Testing whether energies add for a quartic potential on the line

(a) A particle on the line has H = −d²/dx² + V with V = 2x⁴ + 9|x|³ + 9x² (ħ²/2m = 1). E₀ is its lowest energy. The ground state has no node, so work among even states. By symmetry all formulas are written for x > 0. Let e₁ and e₂ be the corresponding energies with V replaced by V₁ = 9x² and by V₂ = 2x⁴ + 9x³. Prove or refute the claim E₀ ≥ e₁ + e₂.
(b) A particle on the line has H = −d²/dx² + V with V = 2x⁴ + 9|x|³ + 9x² (ħ²/2m = 1). E₀ is its lowest energy among odd states. Writing ψ = xf(|x|) makes f a radial function in 3 dimensions, with ∇²f = f″ + 2f′/x and weight x². Below, x stands for |x|. Let e₁ and e₂ be the corresponding energies with V replaced by V₁ = 9x² and by V₂ = 2x⁴ + 9x³. Prove or refute the claim E₀ ≥ e₁ + e₂.

Bounds are rounded outwards (lower ones down, upper ones up). Percentages and bounds on e₁ + e₂ come from the rounded numbers as printed.

(a) Adding the two Hamiltonians counts the kinetic energy twice, so the claim is not automatic. For real W(x), integrating ‖ψ′ + Wψ‖² by parts gives H = A†A + U, with A = d/dx + W and U = V + W′ − W² (W(0) = 0 leaves no boundary term). As A†A ≥ 0, H ≥ inf U, and a number lies under U if the difference can be written with no negative term.

For V₁. With W = ax, U = (9 − a²)x² + a, and inf U is largest near a = 3.00. For W = 3x,
  W′ = 3 and W² = 9x²
  U = 3
so e₁ ≥ 3.

For V₂. With W = ax, U = 2x⁴ + 9x³ − a²x² + a, and inf U is largest near a = 2.59. For W = 5x/2,
  W′ = 5/2 and W² = 25x²/4
  U = 2x⁴ + 9x³ − 25x²/4 + 5/2
  U − 53/25 = 2x⁴ + 9x³ − 25x²/4 + 19/50 = (x − 2/5)²(2x² + 53x/5 + 93/100) + (49/50)(x − 17/35)² ≥ 0
so e₂ ≥ 53/25 = 2.12.

For V. The state ψ = e^(−a²x²/2) has ⟨xⁿ⁺²⟩/⟨xⁿ⟩ = (n + 1)/(2a²) and ⟨x⟩ = 1/(√π·a), and kinetic energy a²/2. So ⟨H⟩ = a²/2 + 3/(2a⁴) + 9/(√π·a³) + 9/(2a²), which has a minimum near a = 2.05, and a = 2 gives E₀ ≤ 2 + 3/32 + 9/(8√π) + 9/8 = 103/32 + 9/(8√π) < 3.86.

So E₀ ≤ 3.86 < 5.12 ≤ e₁ + e₂, and the claim is false. Numerically (uncertified) e₁ ≈ 3.000, e₂ ≈ 2.614 and E₀ ≈ 3.840, so the sum is off by 46% of the zero-point energy.

(b) For real W(x), integrating ‖f′ + Wf‖² by parts gives H = A†A + U, with A = d/dx + W and U = V + div W − W², where div W = W′ + 2W/x (it is enough to treat f that vanish near x = 0).

For V₁. With W = ax, U = (9 − a²)x² + 3a, and inf U is largest near a = 3.00. For W = 3x,
  div W = 9 and W² = 9x²
  U = 9
so e₁ ≥ 9.

For V₂. With W = ax, U = 2x⁴ + 9x³ − a²x² + 3a, and inf U is largest near a = 3.30. For W = 3x,
  div W = 9 and W² = 9x²
  U = 2x⁴ + 9x³ − 9x² + 9
  U − 47/6 = 2x⁴ + 9x³ − 9x² + 7/6 = (x − 7/12)²(2x² + 34x/3 + 24/7) + 19x²/168 + 31x/216 ≥ 0
so e₂ ≥ 47/6 > 7.83.

For V. The state f = e^(−a²x²/2) has ⟨xⁿ⁺²⟩/⟨xⁿ⟩ = (n + 3)/(2a²) and ⟨x⟩ = 2/(√π·a), and kinetic energy 3a²/2. So ⟨H⟩ = 3a²/2 + 15/(2a⁴) + 36/(√π·a³) + 27/(2a²), which has a minimum near a = 2.13, and a = 9/4 gives E₀ ≤ 243/32 + 640/2187 + 256/(81√π) + 8/3 < 12.34.

So E₀ ≤ 12.34 < 16.83 ≤ e₁ + e₂, and the claim is false. Numerically (uncertified) e₁ ≈ 9.000, e₂ ≈ 8.909 and E₀ ≈ 12.230, so the sum is off by 46% of the height above the bottom of the well.